A particle in a convex octagon

The vertices are A(4, 0), B(5, 0), C(6, 2), D(5, 4), E(4, 4), F(1, 3), G(0, 2) and H(0, 1). Bound the lowest eigenvalue λ of the continuum −∇² with hard walls.

Bounds are rounded outwards (lower ones down, upper ones up), and mean energies are rounded up. Gaps and errors come from the printed bounds.

Each side has a linear function d that vanishes on it, and a point's distance from it is d/|∇d|.

side | function | length | value at (4, 2) | length/distance
AB | d₁ = y | 1 | 2 | 1/2
BC | d₂ = y + 10 − 2x | √5 | 4 | 5/4
CD | d₃ = 14 − 2x − y | √5 | 4 | 5/4
DE | d₄ = 4 − y | 1 | 2 | 1/2
EF | d₅ = x + 8 − 3y | √10 | 6 | 5/3
FG | d₆ = x + 2 − y | √2 | 4 | 1/2
GH | d₇ = x | 1 | 4 | 1/4
HA | d₈ = x + 4y − 4 | √17 | 8 | 17/8

The area is S = 17, the perimeter P = 16.172, and the last column adds up to Q = 8.0417. As 7d₂ + 9d₅ + 5d₈ = 122, the inradius is R ≤ 122/(7√5 + 9√10 + 5√17) ≤ 1.885. With j = 2.4048255… the first zero of J₀, the classical inequalities for convex regions give:

name | inequality | bound
Hersch | λ ≥ (π/2R)² | 0.6944
Makai | λ ≥ (πP/4S)² | 0.5582
Faber–Krahn | λ ≥ πj²/S | 1.068
Pólya–Szegő | λ ≤ j²Q/2S | 1.368
Pólya | λ ≤ (πP/2S)² | 2.233

Next, |∇ψ|² = (1/28)(2∂xψ − 3∂yψ)² + (3/44)(2∂xψ + 3∂yψ)² + (5/77)(3∂xψ − ∂yψ)². The longest chords in these directions are (13/11)×(2, −3) (between B and (29/11, 39/11)), (17/14)×(2, 3) (between D and (18/7, 5/14)) and (12/7)×(3, −1) (between G and (36/7, 2/7)). On a chord t×v, the squared derivative along v costs at least π²/t², so λ ≥ π²(121/4732 + 147/3179 + 35/1584) ≥ 0.9268.

Barta's bound is the infimum of −∇²φ/φ for a positive φ. With φ = d₁^0.2 d₂^0.8 d₃^0.4 d₄^0.3 d₅^0.7 d₆^0.3 d₇^0.7 d₈^0.8 that ratio is

0.16/d₁² + 0.8/d₂² + 1.2/d₃² + 0.21/d₄² + 2.1/d₅² + 0.42/d₆² + 0.21/d₇² + 2.72/d₈² − 0.32/(d₁d₂) + 0.16/(d₁d₃) + 0.12/(d₁d₄) + 0.84/(d₁d₅) + 0.12/(d₁d₆) − 1.28/(d₁d₈) − 1.92/(d₂d₃) + 0.48/(d₂d₄) + 5.6/(d₂d₅) + 1.44/(d₂d₆) + 2.24/(d₂d₇) − 2.56/(d₂d₈) − 0.24/(d₃d₄) − 0.56/(d₃d₅) + 0.24/(d₃d₆) + 1.12/(d₃d₇) + 3.84/(d₃d₈) − 1.26/(d₄d₅) − 0.18/(d₄d₆) + 1.92/(d₄d₈) − 1.68/(d₅d₆) − 0.98/(d₅d₇) + 12.32/(d₅d₈) − 0.42/(d₆d₇) + 1.44/(d₆d₈) − 1.12/(d₇d₈).

Exact Bernstein coefficients on 17 triangles show it to be at least 0.94. At (3.4, 2), where d = (2, 5.2, 5.2, 2, 5.4, 3.4, 3.4, 7.4), it is 0.9425. This bound is below Faber–Krahn's.

Crouzeix–Raviart elements prove λ₂ ≥ 2.44, so Temple's bound is mean − variance/(2.44 − mean). The trial states are d₁d₂d₃d₄d₅d₆d₇d₈ times a polynomial. The mean energy and variance below belong to the polynomial that is best for Temple, and Rayleigh's upper bound has its own.

degree | terms | mean | variance | Temple | Rayleigh | gap/Rayleigh | time
0 | 1 | 1.418 | 1.54 | no bound | 1.418 | – | 7 ms
1 | 3 | 1.405 | 1.47 | no bound | 1.396 | – | 8 ms
2 | 6 | 1.329 | 1.279 | 0.177 | 1.291 | 86% | 10 ms
4 | 15 | 1.302 | 1.01 | 0.414 | 1.258 | 67% | 30 ms
6 | 28 | 1.302 | 0.751 | 0.642 | 1.249 | 49% | 50 ms
8 | 45 | 1.313 | 0.598 | 0.782 | 1.2457 | 37% | 70 ms

Lehmann–Goerisch with 1071 quintic finite-element functions gives 1.243070 ≤ λ ≤ 1.243072. Measured from the latter, Temple's error at degree 8 is about 180 times Rayleigh's. At A, with 166.0°, ψ grows as r^1.08, but these polynomials as r².